Bounds on the lowest ²Σu⁺, ⁴Πg and ²Σg⁺ levels of Li₂³⁺ at R = 1.25 bohr

Three electrons move in the continuum around fixed nuclei: Li(1) and Li(2) are a distance R apart, where R = 1.25. In atomic units Ĥ = h₁ + h₂ + h₃ + 1/r₁₂ + 1/r₁₃ + 1/r₂₃, with h = −∇²/2 − 3/r_Li(1) − 3/r_Li(2). Energies omit the nuclear repulsion, 9/1.25 = 7.2. The point group is D∞h, of whose rotations about the z axis only multiples of 45° are used to sort the states. In each of the sectors ²Σu⁺ (transforming like z), ⁴Πg (transforming like xz) and ²Σg⁺ (totally symmetric), the levels are E₀ ≤ E₁ ≤ …, with each multiplet counted once. Enclose E₀.

Bounds are rounded outwards (lower ones and ρ down, upper ones up). Percentage gaps come from the printed numbers.

The simplest bound unites the centres. With the hydrogen-like g_A = −∇²/2 − 6/r_A, h = (1/2)g_Li(1) + (1/2)g_Li(2), so dropping the repulsion and filling each g's shells gives at least −40.5 for doublets (1s² 2s) and −27 for quartets (1s 2s 2p). The states of h below −0.92 are counted by the eigenvalues above 1 of its Birman–Schwinger kernel. Expanding that in 1300 Sturmians, with a bound on the rest, shows that eigenvalue number 30 is at most 0.959, so there are only 29: 5×σg + 4×σu + 4×πu + 2×πg + 2×δg + δu + φu. Gaussian orbitals |i⟩ approximate those, and 3×σg + πg + δg + 2×σu + 2×πu more allow for correlation. Bounds on their residuals prove h ≥ Σ eᵢ|i⟩⟨i| − 0.92(1 − P), where P projects on all 42. These are the main ones used below, with their radius about the centre of charge and their e:

orbital | √⟨r²⟩ | e
1σg | 0.751 | −7.380
1σu | 0.856 | −6.291
1πu | 1.29 | −3.232
2σg | 1.83 | −2.658
3σg | 1.4 | −2.511
2σu | 2.1 | −2.226
1πg | 1.8 | −2.078
1δg | 2.2 | −1.772
2πu | 2.8 | −1.606
4σg | 3.5 | −1.383
3πu | 3.0 | −1.163
4πu | 4.8 | −0.955

Without repulsion a configuration has its bare energy, the sum of its e. Bazley's projection restores part of the repulsion: by Cauchy–Schwarz, 1/r₁₂ is at least the operator that is (Q r₁₂ Q)⁻¹ on a set Q of orbital pairs and 0 elsewhere. One use of it is to split Ĥ into pairs, as half the sum of hᵢ + hⱼ + 2/rᵢⱼ. Each term is then above −12.089 (³Σu⁺) as a triplet and −12.542 (¹Σg⁺) as a singlet. That gives (3/4)(−12.089 − 12.542) ≥ −18.474 for doublets, which have on average 3/2 pairs of each kind, and (3/2)(−12.089) ≥ −18.134 for quartets, whose three pairs are all triplets. With the three projected repulsions kept together, a state with an electron outside P is only known to lie above the other two electrons' bound plus that electron's −0.92. That is a ceiling on the bounds, at −13.558 − 0.92 = −14.478 for doublets and −12.869 − 0.92 = −13.789 for quartets. With all pairs in Q, the sectors with the lowest bounds are:

sector | lowest configuration | bare | configurations | E₀ ≥
²Σu⁺ | (1σg)² 1σu | −7.380 − 7.380 − 6.291 = −21.051 | 1310 | −17.755
²Σg⁺ | 1σg (1σu)² | −7.380 − 6.291 − 6.291 = −19.962 | 1372 | −16.714
²Πu | (1σg)² 1πu | −7.380 − 7.380 − 3.232 = −17.992 | 2081 | −15.276
²Πg | 1σg 1σu 1πu | −7.380 − 6.291 − 3.232 = −16.903 | 1960 | −14.555
²Δg | (1σg)² 1δg | −7.380 − 7.380 − 1.772 = −16.532 | 1591 | ceiling
⁴Πg | 1σg 1σu 1πu | −7.380 − 6.291 − 3.232 = −16.903 | 944 | −14.619
⁴Σu⁺ | 1σg 1σu 2σg | −7.380 − 6.291 − 2.658 = −16.329 | 569 | −14.374
⁴Σg⁺ | 1σg 1σu 2σu | −7.380 − 6.291 − 2.226 = −15.897 | 563 | −14.066
⁴Πu | 1σg 1σu 1πg | −7.380 − 6.291 − 2.078 = −15.749 | 960 | −13.828
⁴Δu | 1σg 1σu 1δg | −7.380 − 6.291 − 1.772 = −15.443 | 698 | ceiling

The next bare energies in ²Σu⁺ are (1σg)² 2σu at −16.986, 1σg 1σu 2σg at −16.329 and 1σg 1σu 3σg at −16.182. The next bare energies in ⁴Πg are 1σg 1σu 2πu at −15.277, 1σg 1σu 3πu at −14.834 and 1σg 1σu 4πu at −14.626. The next bare energies in ²Σg⁺ are (1σg)² 2σg at −17.418, (1σg)² 3σg at −17.271 and (1σg)² 4σg at −16.143. With Q limited to pairs of the lowest orbitals (21 s in all), the ceiling and the first two levels' bounds are:

orbitals | ²Σu⁺ ceiling | E₀ ≥ | E₁ ≥ | ⁴Πg ceiling | E₀ ≥ | E₁ ≥ | ²Σg⁺ ceiling | E₀ ≥ | E₁ ≥
2 | −14.580 | −18.068 | −15.887 | −13.850 | −16.163 | −14.537 | −14.580 | −17.101 | −16.319
4 | −14.574 | −18.061 | −15.881 | −13.850 | −14.787 | −14.537 | −14.574 | −17.100 | −16.313
5 | −14.553 | −18.029 | −15.860 | −13.841 | −14.772 | −14.528 | −14.553 | −17.085 | −16.145
7 | −14.548 | −17.976 | −14.860 | −13.826 | −14.754 | −14.513 | −14.548 | −16.986 | −15.169
13 | −14.545 | −17.968 | −14.854 | −13.825 | −14.711 | −14.069 | −14.545 | −16.980 | −15.162
17 | −14.538 | −17.946 | −14.841 | −13.819 | −14.704 | −14.063 | −14.538 | −16.950 | −15.145
29 | −14.537 | −17.943 | −14.839 | −13.819 | −14.694 | ceiling | −14.537 | −16.947 | −15.142
35 | −14.504 | −17.875 | −14.799 | −13.803 | −14.657 | ceiling | −14.504 | −16.869 | −15.093
42 | −14.478 | −17.755 | −14.748 | −13.789 | −14.619 | ceiling | −14.478 | −16.714 | −15.051

For a normalized ψ of K symmetrized correlated Gaussians, λ = ⟨Ĥ⟩ is an upper bound and r = (Ĥ − λ)ψ is the residual. If λ < ρ ≤ E₁, then (Ĥ − E₀)(Ĥ − ρ) ≥ 0, which gives Temple's E₀ ≥ λ − ‖r‖²/(ρ − λ). Even with half its kinetic energy, h is certified to stay above −12.2. So with T the electrons' kinetic energy and any s > 0, Ĥ + c ≥ (T + s)/2 for c = 36.6 + s/2. Dividing the product by Ĥ + c discounts the residual's short wavelengths, and gives the weighted bound E₀ ≥ λ − μ(ρ + c)/(ρ − λ) for a certified μ ≥ 2⟨r|(T + s)⁻¹|r⟩. Both norms are rounded up far enough to cover the rounding of λ.

²Σu⁺ has ρ = −14.748, s = 10 and c = 41.6:

K | λ | ‖r‖² | μ | Temple's bound | weighted bound | seconds
4 | −17.431 | 42.3 | 0.298 | −33.2 | −20.414 | 0.2
8 | −17.538 | 29.2 | 0.116 | −28.1 | −18.655 | 0.4
16 | −17.587 | 18.7 | 0.0405 | −24.18 | −17.971 | 1
32 | −17.606 | 11.2 | 0.0108 | −21.53 | −17.708 | 2.7
64 | −17.6104 | 5.05 | 0.00198 | −19.38 | −17.6290 | 10
128 | −17.61120 | 2.22 | 0.000378 | −18.387 | −17.61475 | 37
256 | −17.611325 | 1.20 | 6.50×10⁻⁵ | −18.031 | −17.611935 | 150

In the last row ρ − λ = 2.863325, so the weighted bound subtracts 6.50×10⁻⁵·26.852/2.863325 ≤ 0.000610.

⁴Πg has ρ = −13.789, s = 10 and c = 41.6 (its Gaussians also reach ⁴Φg, which Bazley's bound puts above −13.789):

K | λ | ‖r‖² | μ | Temple's bound | weighted bound | seconds
4 | −14.472 | 29.2 | 0.164 | −57.3 | −21.150 | 0.3
8 | −14.554 | 18.2 | 0.0565 | −38.4 | −16.609 | 0.7
16 | −14.584 | 11.9 | 0.0175 | −29.6 | −15.197 | 2.2
32 | −14.591 | 7.22 | 0.00520 | −23.60 | −14.772 | 6.2
64 | −14.5933 | 4.25 | 0.00133 | −19.88 | −14.6393 | 20
128 | −14.59387 | 1.56 | 0.000275 | −16.54 | −14.60338 | 73
256 | −14.59396 | 1.26 | 7.81×10⁻⁵ | −16.16 | −14.59666 | 260

In the last row ρ − λ = 0.80496, so the weighted bound subtracts 7.81×10⁻⁵·27.811/0.80496 ≤ 0.00270.

²Σg⁺ has ρ = −15.051, s = 10 and c = 41.6:

K | λ | ‖r‖² | μ | Temple's bound | weighted bound | seconds
4 | −16.281 | 53.2 | 0.433 | −59.6 | −25.628 | 0.2
8 | −16.459 | 38.0 | 0.158 | −43.5 | −19.439 | 0.4
16 | −16.529 | 25.2 | 0.0483 | −33.6 | −17.397 | 0.8
32 | −16.549 | 14.6 | 0.0161 | −26.30 | −16.835 | 2.5
64 | −16.5562 | 6.31 | 0.00289 | −20.75 | −16.6072 | 9.7
128 | −16.5573 | 2.94 | 0.000583 | −18.51 | −16.5676 | 36
256 | −16.55754 | 1.57 | 9.89×10⁻⁵ | −17.60 | −16.55929 | 150

In the last row ρ − λ = 1.50654, so the weighted bound subtracts 9.89×10⁻⁵·26.549/1.50654 ≤ 0.00175.

Here are the lower bounds together. In brackets is each one's gap to the best upper bound, relative to the ionization energy (the ion's ground energy, from a separate trial function, less this level's upper bound: −13.511 + 17.611 = 4.100 for ²Σu⁺, −13.511 + 16.557 = 3.046 for ²Σg⁺) and the mean electron repulsion (2.168 for ⁴Πg).

method | ²Σu⁺ | ⁴Πg | ²Σg⁺
united centres | −40.5 (558%) | −27 (572%) | −40.5 (786%)
bare | −21.051 (84%) | −16.903 (107%) | −19.962 (112%)
pairs | −18.474 (21%) | −18.134 (163%) | −18.474 (63%)
Bazley, 42 orbitals | −17.755 (3.5%) | −14.619 (1.2%) | −16.714 (5.1%)
Temple | −18.031 (10%) | −16.16 (72%) | −17.60 (34%)
weighted | −17.611935 (0.015%) | −14.59666 (0.12%) | −16.55929 (0.057%)
E₀ ∈ | [−17.611935, −17.611325] | [−14.59666, −14.59396] | [−16.55929, −16.55754]

⁴Πg − ²Σu⁺ is in [3.014665, 3.017975], and the first row whose bound on ⁴Πg proves that order is "bare". ²Σg⁺ − ²Σu⁺ is in [1.052035, 1.054395], and the first row whose bound on ²Σg⁺ proves that order is "Bazley, 42 orbitals". Adding 7.2 for the centres puts ²Σu⁺ above −10.412, at least 1.310 above separated ground-state Li⁺ + Li²⁺ (at most −(3 − 5/16)² − 9/2 ≤ −11.722, by a screened 1s² trial function). The lowest doublet is ²Σu⁺, as the same methods give ²Σg⁺ ≥ −16.55929, ²Πu ≥ −15.276, ²Πg ≥ −14.555 and at least −14.478 in every other sector. The lowest quartet is ⁴Πg, as the same methods give ⁴Σu⁺ ≥ −14.374, ⁴Σg⁺ ≥ −14.066, ⁴Πu ≥ −13.828 and at least −13.789 in every other sector. The last trial functions have these means, which are not bounds (Σ runs over the electrons or their pairs, and equivalent centres are averaged):

state | kinetic energy | r₁₂ | Σ1/rᵢⱼ | Σ1/r_Li(1)
²Σu⁺ | 12.212 | 1.20 | 3.253 | 5.513
⁴Πg | 10.926 | 1.61 | 2.168 | 4.615
²Σg⁺ | 13.761 | 1.25 | 3.188 | 5.584